Two coupled potential curves

(a) A particle on the line with two internal states has H = −d²/dx² + [[V₁, C], [C, V₂]] (ħ²/2m = 1), with V₁ = x² + x, V₂ = 4x² and C = x. Enclose its lowest energy E₀.
(b) As in (a), with C = 2x.

Bounds are rounded outwards (lower ones down, upper ones up). Gaps and percentages come from the rounded numbers as printed.

(a) Each channel obeys −d²/dx² ≥ W′ − W² with a W of its own. So with Uᵢ = Vᵢ + Wᵢ′ − Wᵢ², H ≥ E if U₁ > E and (U₁ − E)(U₂ − E) ≥ C² everywhere.

Take W₁ = x + 1/2 and W₂ = x/2, and E = 7/16. Then
  U₁ − E = 5/16
  U₂ − E = 15x²/4 + 1/16
  (U₁ − E)(U₂ − E) − C² = 11x²/64 + 5/256
so E₀ ≥ 7/16 > 0.437.

Upper bound. Put exp(−a(x − bᵢ)²/2) in channel i, with overlap exp(−a(b₁ − b₂)²/4). For a = 1, b₁ = −1/2 and b₂ = −1/2, the channels' energies are 1/2 + 1/2 − 1/4 = 3/4 and 1/2 + 2 + 1 = 7/2, and their coupling is −1/2. So E₀ ≤ 17/8 − √((11/8)² + 1/4) = 17/8 − √137/8 < 0.662.

So 0.437 ≤ E₀ ≤ 0.662, a gap of 21% of the height above the lower adiabatic curve's minimum (1.06). Numerically (uncertified) E₀ ≈ 0.6272. On the same scale the lower bound misses it by 18%, and the upper by 3.3%.

(b) Take W₁ = W₂ = 2x/3 + 1/3, and E = −1/3. Then
  U₁ − E = 5x²/9 + 5x/9 + 8/9 = (5/9)(x + 1/2)² + 3/4
  U₂ − E = 32x²/9 − 4x/9 + 8/9
  (U₁ − E)(U₂ − E) − C² = 160x⁴/81 + 140x³/81 − 16x²/27 + 8x/81 + 64/81 = (x + 4/5)²[(160/81)(x − 29/80)² + 3/40] + (1/10)(x + 12/5)²
so E₀ ≥ −1/3 > −0.34.

For a = 5/4, b₁ = −3/4 and b₂ = −3/4, the channels' energies are 5/8 + 2/5 − 3/16 = 67/80 and 5/8 + 8/5 + 9/4 = 179/40, and their coupling is −3/2. So E₀ ≤ 85/32 − √((291/160)² + 9/4) < 0.30.

So −0.34 ≤ E₀ ≤ 0.30, a gap of 56% of the height above the lower adiabatic curve's minimum (1.15). Numerically (uncertified) E₀ ≈ 0.250. On the same scale the lower bound misses it by 51%, and the upper by 4.3%.